Torsional levels of 1-vinylpyrrole

Let φ be the C–N–C–C dihedral angle of 1-vinylpyrrole (SMILES C=Cn1cccc1). In cm⁻¹, on 2π-periodic functions,

H = −(d/dφ)F(d/dφ) + V, F = 1.63 + 0.12 cos 2φ,
V = 655 − 764 cos 2φ + 91 cos 4φ + 18 cos 6φ.

V was fitted to MP2/def2-TZVP energies along a relaxed scan (rms error 0.9 cm⁻¹), and F to the inverse reduced moment of inertia; the rounded numbers define H. Let E₀ < E₁ < … be the levels whose states are even in φ and have period π. Bound the ground level E₀ and the spacings above it, and find what they prove about the shape of 1-vinylpyrrole. All claims are about this model, not about experiment.

Bounds, including derived ones, the tabulated min U and any figure marked "at least" or "at most", are rounded outwards (lower ones down, upper ones up). Percentages come from the printed numbers.

Between 0° and 90°, V peaks at 90° (1492.0). The well at 0° has V = 0.00 and V″ = 952.00, so its harmonic quantum is √(2·1.7500·952.00) = 57.72 and its harmonic ground level 28.86.

For any S(φ), Barta's inequality with exp S gives E₀ ≥ min U, where U = V − (FS′)′ − FS′². A cosine series S makes U a polynomial in cos 2φ, whose minimum is checked by Sturm's theorem.

S = 4.3 cos 2φ gives U ≈ 594.72 − 738.18 cos 2φ + 153.34 cos 4φ + 20.22 cos 6φ, with the minimum 28.60 at 9°.

S = 8.4765 cos 2φ − 0.99468 cos 4φ gives a U with the minima 31.4845 at 0° and 31.4847 at 16°.

S = 8.81645 cos 2φ − 1.13143 cos 4φ + 0.023366 cos 6φ gives a U with the minima 31.50292 at 7° and 31.50293 at 20°.

cosines in S | best min U found | distance to the upper bound 31.512645, relative to the zero-point energy 31.5 | time
1 | 28.6 | 9.2% | 70 ms
2 | 31.484 | 0.091% | 100 ms
3 | 31.5029 | 0.031% | 200 ms
4 | 31.51239 | 0.00081% | 300 ms

Excited levels need another argument. Keep cos mφ for even m ≤ M. Within the omitted waves H ≥ 1.51m², and only the first 3 of them couple back, so a finite matrix bounds every level from below. That floor passes E₁ only from m ≈ √(172.2/1.51) = 10.7. The upper ends are Ritz values, and the results after this table use M = 30. Rows that would repeat the one above are left out.

M | E₀ | E₁ | time
6 | [−112, 38] | [48, 340] | 4 ms
12 | [31.5051, 31.5138] | [84, 175] | 5 ms
18 | [31.512629, 31.512654] | [172.1944, 172.1993] | 7 ms
24 | [31.512644, 31.512645] | [172.197549, 172.197550] | 9 ms

In this table Barta's bound with 4 cosines is passed at M = 18. The lowest harmonic level, 28.86, is too low by at least 2.6.

With E₁ in [172.197549, 172.197550], the spacing E₁ − E₀ is 140.68 to 140.69. The same truncation works in the other sectors, where the bounds are subtracted before rounding. Among sin mφ with even m, the lowest level is 67.227 to 67.228 above E₀. Among cos mφ with odd m, the lowest level is at most 4×10⁻¹⁰ above E₀. Among sin mφ with odd m, the lowest level is 67.227 to 67.228 above E₀. E₀ is about 1460.5 below the lowest peak, at 90°.

Gaps and ratios use the printed bounds unless stated. Intermediate decimals and uncertified values are each rounded from full precision.